One electron on the bare nuclei of C₅H₇N (SMILES C#CC(=C)NC)

The 13 nuclei of C₅H₇N are fixed by this idealized Z-matrix, in bohr and degrees:
C1
C2 C1 2.25
C3 C2 2.7 C1 180
C4 C3 2.55 C2 120
N5 C3 2.6 C2 113 C4 180
C6 N5 2.75 C3 125 C2 165
H7 C1 2 C2 180
H8 C4 2.05 C3 121 C2 0
H9 C4 2.05 C3 122 C2 180
H10 N5 1.9 C3 113 C2 15
H11 C6 2.05 N5 111 C3 −65
H12 C6 2.05 N5 111 C3 60
H13 C6 2.05 N5 110 C3 180
One nonrelativistic electron in ℝ³ has H = −½Δ − Σ Zᵢ/rᵢ in atomic units. We enclose the deepest levels of this ion, C₅H₇N⁴³⁺.

Bounds are rounded outwards (lower ones down, upper ones up). Percentages come from the printed numbers.

Near a nucleus Z, the other 12 attract by Φ + U₁ + U₂ + …, where the multipole Uₗ has the angular mean square (Mₗrˡ)²/(2l+1), so M₁ is the field. Its 1s level should be near e = −Z²/2 − Φ. Distances are shown rounded, but all sums use them unrounded.
C1: Φ = 6/2.25 + 6/4.95 + 6/6.61 + 7/6.43 + 6/9.11 + 1/2 + 1/6.59 + 1/8.58 + 1/6.02 + 1/9.71 + 1/10.1 + 1/10.2 ≈ 7.769, so e ≈ −25.769. The fields, 1.2 from C2, 0.25 from H7, 0.24 from C3, 0.17 from N5 and 8 more, combine to M₁ = 1.62; M₂ = 0.753 and M₃ = 0.187.
C2: Φ = 6/2.25 + 6/2.7 + 6/4.55 + 7/4.42 + 6/7.03 + 1/4.25 + 1/4.99 + 1/6.44 + 1/4.49 + 1/7.67 + 1/7.92 + 1/8.33 ≈ 9.836, so e ≈ −27.836. The fields, 1.2 from C1, 0.82 from C3, 0.36 from N5, 0.29 from C4 and 8 more, combine to M₁ = 0.383; M₂ = 0.952 and M₃ = 0.116.
C3: Φ = 6/4.95 + 6/2.7 + 6/2.55 + 7/2.6 + 6/4.75 + 1/6.95 + 1/4.01 + 1/4.03 + 1/3.77 + 1/5.43 + 1/5.37 + 1/6.39 ≈ 11.177, so e ≈ −29.177. The fields, 1.0 from N5, 0.92 from C4, 0.82 from C2, 0.27 from C6 and 8 more, combine to M₁ = 0.363; M₂ = 0.624 and M₃ = 0.331.
C4: Φ = 6/6.61 + 6/4.55 + 6/2.55 + 7/4.61 + 6/5.74 + 1/8.52 + 2×1/2.05 + 1/6.15 + 1/6.07 + 1/5.65 + 1/7.71 ≈ 8.871, so e ≈ −26.871. The fields, 0.92 from C3, 0.33 from N5, 0.29 from C2, 0.24 from H8 and 8 more, combine to M₁ = 1.50; M₂ = 0.485 and M₃ = 0.209.
N5: Φ = 6/6.43 + 6/4.42 + 6/2.6 + 6/4.61 + 6/2.75 + 1/8.32 + 1/6.44 + 1/5.21 + 1/1.9 + 2×1/3.98 + 1/3.95 ≈ 9.832, so e ≈ −34.332. The fields, 0.89 from C3, 0.79 from C6, 0.31 from C2, 0.28 from C4 and 8 more, combine to M₁ = 1.01; M₂ = 0.536 and M₃ = 0.249.
C6: Φ = 6/9.11 + 6/7.03 + 6/4.75 + 6/5.74 + 7/2.75 + 1/11.0 + 1/7.78 + 1/5.32 + 1/3.96 + 3×1/2.05 ≈ 8.490, so e ≈ −26.490. The fields, 0.93 from N5, 0.27 from C3, 0.24 from H11, 0.24 from H12 and 8 more, combine to M₁ = 1.33; M₂ = 0.312 and M₃ = 0.228.

Cutting space into disjoint balls and their exterior, with Neumann conditions, lowers every level. For a nucleus alone in a ball of radius d, the slopes of hydrogen's regular s and p solutions at Zd give floors, in units of Z²: N (d = 0.8) has its first two levels above −0.503×49 and −0.181×49; C (d = 0.9) has its first two levels above −0.504×36 and −0.183×36; H (d = 0.6) has no level under −2.557. In C3's ball the others attract by at most Σ Z/(distance − 0.9) ≈ 6/4.05 + 6/1.8 + 6/1.65 + 7/1.7 + 6/3.85 + 1/6.05 + 1/3.11 + 1/3.13 + 1/2.87 + 1/4.53 + 1/4.47 + 1/5.49, which rounds up to 16.0. The exterior's potential is harmonic, so it is lowest on some ball's surface. For each ball, here are that attraction, the floors under its first two levels, and the floor under the potential on its surface.
ball | others | first | second | surface
C1 | 10.8 | −29.0 | −17.4 | −17.5
C2 | 13.9 | −32.1 | −20.5 | −20.6
C3 | 16.0 | −34.2 | −22.6 | −22.7
C4 | 12.1 | −30.3 | −18.7 | −18.8
N5 | 13.2 | −37.9 | −22.1 | −22.0
C6 | 11.7 | −29.9 | −18.3 | −18.4
H10 (the worst H) | 14.0 | −16.6 | – | −15.7
So at most 6 levels lie under ρ = −22.7, set by C3's surface, and the ground energy is at least −37.9, against −968 for the united atom.

With that count, Temple's lower bound lies about σ²/(−22.7 − e) under the energy of a trial function with variance σ². A plain 1s has σ² ≈ M₁²/Z² + 9M₂²/2Z⁴ + 45M₃²/Z⁶. The factor 1 + Σ Uₗ(1/(lZ²) + r/((l+1)Z)), over l ≤ L, cancels those multipoles and gains about 9M₁²/4Z⁴ + 15M₂²/2Z⁶ + 525M₃²/8Z⁸.
C1: σ² ≈ 1.62²/36 + 0.753²/288 + 0.187²/1037 ≈ 0.075, and with every remainder bounded it is at most 0.076, costing 0.076/3.07 = 0.025. Polarizing gains 0.0046 + 9.1×10⁻⁵ + 1.4×10⁻⁶, and leaves σ² ≤ 0.0031, 0.00035, 0.00027 for L = 1, 2, 3.
C2: σ² ≈ 0.383²/36 + 0.952²/288 + 0.116²/1037 ≈ 0.0072, and with every remainder bounded it is at most 0.0075, costing 0.0075/5.14 = 0.0015. Polarizing gains 0.00025 + 0.00015 + 5.3×10⁻⁷, and leaves σ² ≤ 0.0034, 4.0×10⁻⁵, 3.2×10⁻⁵ for L = 1, 2, 3.
C3: σ² ≈ 0.363²/36 + 0.624²/288 + 0.331²/1037 ≈ 0.0051, and with every remainder bounded it is at most 0.0053, costing 0.0053/6.48 = 0.00082. Polarizing gains 0.00023 + 6.3×10⁻⁵ + 4.3×10⁻⁶, and leaves σ² ≤ 0.0016, 0.00014, 1.1×10⁻⁵ for L = 1, 2, 3.
C4: σ² ≈ 1.50²/36 + 0.485²/288 + 0.209²/1037 ≈ 0.063, and with every remainder bounded it is at most 0.064, costing 0.064/4.17 = 0.015. Polarizing gains 0.0039 + 3.8×10⁻⁵ + 1.7×10⁻⁶, and leaves σ² ≤ 0.0015, 0.00023, 0.00017 for L = 1, 2, 3.
N5: σ² ≈ 1.01²/49 + 0.536²/534 + 0.249²/2614 ≈ 0.021, and with every remainder bounded it is at most 0.022, costing 0.022/11.6 = 0.0019. Polarizing gains 0.00096 + 1.8×10⁻⁵ + 7.1×10⁻⁷, and leaves σ² ≤ 0.00061, 4.1×10⁻⁵, 1.1×10⁻⁵ for L = 1, 2, 3.
C6: σ² ≈ 1.33²/36 + 0.312²/288 + 0.228²/1037 ≈ 0.050, and with every remainder bounded it is at most 0.051, costing 0.051/3.79 = 0.013. Polarizing gains 0.0031 + 1.6×10⁻⁵ + 2.0×10⁻⁶, and leaves σ² ≤ 0.00074, 0.00018, 0.00011 for L = 1, 2, 3.

Lehmann's method treats the 6 functions together: if (H−λ)(H−ρ) is negative on the span of m of them, m levels lie between λ and ρ. Terms between sites are bounded by Cauchy–Schwarz. This and Ritz's upper bounds take 0.8 s of interval arithmetic. The table has each level's enclosure without polarization, its widths before rounding as L grows, and the best enclosure.
level | near | L=0 | widths at L=1, 2, 3 | best | width/Φ
1 | N5 | [−34.3339, −34.3320] | 5×10⁻⁵, 3×10⁻⁶, 9×10⁻⁷ | [−34.3330302, −34.3330292] | 1×10⁻⁵%
2 | C3 | [−29.17755, −29.17673] | 0.0002, 2×10⁻⁵, 2×10⁻⁶ | [−29.177038, −29.177035] | 3×10⁻⁵%
3 | C2 | [−27.8372, −27.8356] | 0.0007, 1×10⁻⁵, 8×10⁻⁶ | [−27.836098, −27.836089] | 9×10⁻⁵%
4 | C4 | [−26.887, −26.871] | 0.0003, 5×10⁻⁵, 4×10⁻⁵ | [−26.87504, −26.87499] | 0.0006%
5 | C6 | [−26.504, −26.489] | 0.0002, 4×10⁻⁵, 3×10⁻⁵ | [−26.49288, −26.49285] | 0.0004%
6 | C1 | [−25.794, −25.768] | 0.001, 0.0001, 9×10⁻⁵ | [−25.77371, −25.77361] | 0.001%

The C levels spread over at least 3.40, from C3 up to C1. To more digits C1's e is in [−25.7689310, −25.7689309], so level 6 lies between 0.00467 and 0.00478 below it. The balls' −37.9 was 10% too low.